Landau levels with both Rashba and Dresselhaus coupling

An electron in the continuum plane has H = ½π² + 0.2(σ_xπ_y − σ_yπ_x) + ½(σ_xπ_x − σ_yπ_y) + ½σ_z, with π = p + ½(−y, x) for a field B = 1, Pauli matrices σ and ħ = m = e = 1. With n the Landau index, the parity (−1)ⁿσ_z is conserved. Enclose E, the lowest Landau level of parity +1.

Bounds, including intermediate ones, are rounded outwards (lower ones down, upper ones up). Relative gaps come from the printed numbers.

The state (n, σ_z) has energy (n + ½) + ½σ_z. The Rashba term joins (n, ↑) to (n + 1, ↓), with the squared element 2·1·0.2²(n + 1) = 0.08(n + 1). The Dresselhaus term joins (n, ↓) to (n + 1, ↑), with ½(n + 1). The sector is a chain with energies aᵢ and bonds bᵢ from i to i + 1:
i | n, spin | aᵢ | bᵢ²
0 | 0, ↑ | 1 | 0.08
1 | 1, ↓ | 1 | 1
2 | 2, ↑ | 3 | 0.24
3 | 3, ↓ | 3 | 2
4 | 4, ↑ | 5 | 0.4
5 | 5, ↓ | 5 | 3
6 | 6, ↑ | 7 | 0.56
7 | 7, ↓ | 7 | 4

Completing the square on the lowering operator leaves 0.5 + 0.5 − 0.08 = 0.92 for ↑ and 0.5 − 0.5 − 0.5 = −0.5 for ↓, so H ≥ −0.5.

Cutting the chain gives upper bounds. For lower bounds, Cauchy–Schwarz trades each bond b of the tail for shifts −w and −b²/w of its two sites. If the tail then stays above ε, there are at most as many levels below ε as negative pivots dᵢ = aᵢ − ε − bᵢ²/dᵢ₊₁.

Keep 3 sites, with w alternating between 0.12 and 0.5 from b₂ on. Site 3 becomes 3 − 0.5 − 0.24/0.12 ≥ 0.500, and site 4 becomes 5 − 0.12 − 2/0.5 ≥ 0.880. Every two sites these rise by 0.67 and 0. At ε = 0.445:
  d₂ = 2.555 − 0.12 ≈ 2.435
  d₁ = 0.555 − 1/2.435 ≈ 0.1443224
  d₀ = 0.555 − 0.08/0.1443224 ≈ 0.00069
With no negative pivots, E ≥ 0.445. The plain cut at ε = 0.459 has
  d₂ = 2.541
  d₁ = 0.541 − 1/2.541 ≈ 0.147454
  d₀ = 0.541 − 0.08/0.147454 ≈ −0.0015
With one negative pivot, E ≤ 0.459.

Keep 6 sites, with w alternating between 0.5 and 0.093 from b₅ on. Site 6 becomes 7 − 0.093 − 3/0.5 ≥ 0.9070000, and site 7 becomes 7 − 0.5 − 0.56/0.093 ≥ 0.4784946. Every two sites these rise by 0 and 0.28. At ε = 0.4458318:
  d₅ = 4.5541682 − 0.5 ≈ 4.054168
  d₄ = 4.5541682 − 0.4/4.054168 ≈ 4.4555043
  d₃ = 2.5541682 − 2/4.4555043 ≈ 2.10528523
  d₂ = 2.5541682 − 0.24/2.10528523 ≈ 2.440169395
  d₁ = 0.5541682 − 1/2.440169395 ≈ 0.144360585
  d₀ = 0.5541682 − 0.08/0.144360585 ≈ 0.00000032
With no negative pivots, E ≥ 0.4458318. The plain cut at ε = 0.4458388 has
  d₅ = 4.5541612
  d₄ = 4.5541612 − 0.4/4.55416 ≈ 4.4663294
  d₃ = 2.5541612 − 2/4.4663294 ≈ 2.1063662
  d₂ = 2.5541612 − 0.24/2.1063662 ≈ 2.440220898
  d₁ = 0.5541612 − 1/2.440220898 ≈ 0.144362234
  d₀ = 0.5541612 − 0.08/0.144362234 ≈ −0.00000035
With one negative pivot, E ≤ 0.4458388.

In exact arithmetic, with gaps relative to the cyclotron energy 1:
sites | first w | lower | upper | relative gap | seconds
1 | 0.63 | 0.36 | 1.01 | 0.65 | 0.02
2 | 0.5 | 0.37 | 0.72 | 0.35 | 0.03
3 | 0.12 | 0.445 | 0.459 | 0.014 | 0.03
4 | 0.5 | 0.4455 | 0.4482 | 0.0027 | 0.03
5 | 0.099 | 0.445831 | 0.445894 | 6.3e-5 | 0.04
6 | 0.5 | 0.4458318 | 0.4458388 | 7.0e-6 | 0.04
8 | 0.5 | 0.4458324059 | 0.4458324137 | 7.8e-9 | 0.04

The eigenstate's weights on sites 0 to 5 are about 0.18109, 0.69518, 0.11675, 0.00632, 6.4e-4 and 1.5e-5 (uncertified). They give ⟨σ_z⟩ ≈ −0.403.

The first three levels of each parity:
parity | level | lower | upper
+1 | 1 | 0.44583 | 0.44584
+1 | 2 | 1.11434 | 1.11435
+1 | 3 | 2.12621 | 2.12622
−1 | 1 | −0.23285 | −0.23284
−1 | 2 | 1.27501 | 1.27502
−1 | 3 | 2.32581 | 2.32582
The ground level has parity −1, and the first gap lies between 0.67867 and 0.67869, against 1 without spin–orbit coupling.